A ground-state bootstrap for the XYZ chain in a field

Each site n ∈ ℤ has a spin ½, with Pauli matrices Xₙ, Yₙ, Zₙ, and

H = Σₙ [XₙXₙ₊₁ + 0.25 YₙYₙ₊₁ + 0.75 ZₙZₙ₊₁ − 2 Zₙ].

Without a trial state, bound ⟨XₙXₙ₊₁⟩ and the energy per site, e, in every translation-invariant ground state.

Bounds are rounded outwards (lower ones down, upper ones up). Widths and percentages come from the printed bounds.

A ground state is stationary and no local operator A can lower its energy, so ⟨[H, A]⟩ = 0 and ⟨A†[H, A]⟩ ≥ 0. Here

[H, Xₙ] = 2i(−2Yₙ − 0.25Yₙ₋₁Zₙ + 0.75Zₙ₋₁Yₙ + 0.75YₙZₙ₊₁ − 0.25ZₙYₙ₊₁),
[H, Yₙ] = 2i(2Xₙ + Xₙ₋₁Zₙ − 0.75Zₙ₋₁Xₙ − 0.75XₙZₙ₊₁ + ZₙXₙ₊₁),
[H, Zₙ] = 2i(−Xₙ₋₁Yₙ + 0.25Yₙ₋₁Xₙ + 0.25XₙYₙ₊₁ − YₙXₙ₊₁).

A semidefinite program over locally translation-invariant density matrices on three spins gives only ⟨XₙXₙ₊₁⟩ ≥ −1. Each line adds one equation, or the real part of one inequality, rescaled and with its strings translated to the origin. It was picked for its gain and brevity, from up to 12 violated ones tried at that step. Its value at the previous optimum and the program's new bound follow. Any last steps that gained almost nothing are left out.
- A = X₁Y₂: ⟨3Z₁ + 8X₁X₂ − 8Y₁Y₂ − 3X₁X₂Z₃ + 4X₁Z₂X₃ − Y₁Z₂Y₃ + 3Z₁Y₂Y₃⟩ = 0 (was −8.00), and now ⟨XₙXₙ₊₁⟩ ≥ −0.850.
- A = 2X₁ + iY₁: ⟨32Z₁ − 4X₁X₂ − 4Y₁Y₂ − 15Z₁Z₂⟩ ≥ 16 (was 11.39), and now ⟨XₙXₙ₊₁⟩ ≥ −0.829.

Starting afresh from ⟨XₙXₙ₊₁⟩ ≤ 1:
- A = 2Z₂ + iX₁Y₂ − Y₁Y₂: ⟨22Z₁ − 32X₁X₂ + 3Y₁Y₂ − 12Z₁Z₂ − 8X₁X₃ − 4X₁Z₂X₃ − 3Y₁Y₂Z₃ − Y₁Z₂Y₃ + 7Z₁X₂X₃ + 3Z₁Z₂Z₃⟩ ≥ 16 (was −40.00), and now ⟨XₙXₙ₊₁⟩ ≤ 0.158.
- A = 2Z₂ + Y₁Y₂ + 2Z₁Z₂: ⟨5Z₁ − 28X₁X₂ − 16Y₁Y₂ − 3Z₁Z₂ + 16X₁X₃ + 4X₁Z₂X₃ + 3Y₁Y₂Z₃ + Y₁Z₂Y₃ − 19Z₁X₂X₃ − 4Z₁Y₂Y₃⟩ ≥ 0 (was −18.84), and now ⟨XₙXₙ₊₁⟩ ≤ −0.00006.
- A = Y₂ − Y₁Z₂ + Z₁Y₂: ⟨13Z₁ − 16X₁X₂ − 2Y₁Y₂ − 4Z₁Z₂ + 16X₁X₃ + 4X₁Z₂X₃ − 3Y₁Y₂Z₃ − Y₁Z₂Y₃ − 11Z₁X₂X₃ − 6Z₁Z₂Z₃⟩ ≥ 0 (was −4.11), and now ⟨XₙXₙ₊₁⟩ ≤ −0.021.
- A = 2X₁ + 2iY₁ − iZ₁Y₂: ⟨55Z₁ − 18X₁X₂ + 3Y₁Y₂ − 27Z₁Z₂ + 2Y₁Y₃ − 3X₁X₂Z₃ + 4X₁Z₂X₃ − Y₁Z₂Y₃ − 3Z₁Y₂Y₃⟩ ≥ 30 (was 25.75), and now ⟨XₙXₙ₊₁⟩ ≤ −0.105.

Starting afresh from e ≤ 2.815:
- A = X₁X₂ + 2iX₁Y₂ − Y₁Y₂: ⟨76Z₁ − 20X₁X₂ − 5Y₁Y₂ − 50Z₁Z₂ − 6Z₁Z₃ + 2Y₁Y₂Z₃ + 8Z₁X₂X₃ + 12Z₁Z₂Z₃⟩ ≥ 32 (was −143.92), and now e ≤ −0.193.
- A = Z₁ − Z₂ + iY₁X₂: ⟨8Z₁ − 13X₁X₂ − 7Y₁Y₂ + 2Z₁Z₂ − 4X₁X₃ − Y₁Y₃⟩ ≥ 5 (was −11.20), and now e ≤ −0.399.
- A = X₂ + 2iY₂ + iZ₁Y₂: ⟨22Z₁ − 21X₁X₂ − 2Y₁Y₂ − 2Z₁Z₂ + 3Z₁Z₃ − 8Z₁X₂X₃ − 6Z₁Z₂Z₃⟩ ≥ 13 (was −7.65), and now e ≤ −0.811.

The state may be averaged over complex conjugation and over the Pauli strings that commute with H, which settles many equations. With the remaining ones that fit the window (for single strings A within it), and the inequalities of all A on k adjacent spins, the bounds are as follows. Widths are those of e, relative to the estimate |e| ≈ 1.6326 from the trial state below.

spins | k | equations | ⟨XₙXₙ₊₁⟩ | e | width / |e| | time
3 | 2 | 2 | −0.799 to −0.171 | −1.792 to −1.294 | 31% | 0.08 s
4 | 3 | 10 | −0.744 to −0.331 | −1.694 to −1.402 | 18% | 0.3 s
5 | 3 | 44 | −0.739 to −0.346 | −1.653 to −1.408 | 15% | 0.8 s
6 | 3 | 184 | −0.719 to −0.354 | −1.6489 to −1.412 | 15% | 8 s

A matrix-product state of bond dimension 32 has ⟨XₙXₙ₊₁⟩ = −0.6862 and proves e ≤ −1.6326. On six spins:

conditions | ⟨XₙXₙ₊₁⟩
equations only | −0.720 to 0.614
equations, k = 1 | −0.720 to −0.122
equations, k = 2 | −0.720 to −0.198
equations, k = 3 | −0.719 to −0.354
e ≤ −1.6326 only | −0.786 to −0.590
equations, k = 3, e ≤ −1.6326 | −0.719 to −0.647

The interval from commutators, of width 0.365, is 1.9 times wider than the one from the trial energy, of width 0.196. On six spins positivity alone gives e ≥ −1.6496, and commutators raise that to −1.6489, closing about 4% of its gap to −1.6326. Without a trial state, the best bounds are −0.719 ≤ ⟨XₙXₙ₊₁⟩ ≤ −0.354 and −1.6489 ≤ e ≤ −1.412. They come from the first table's row for six spins. The programs' certificates are not printed.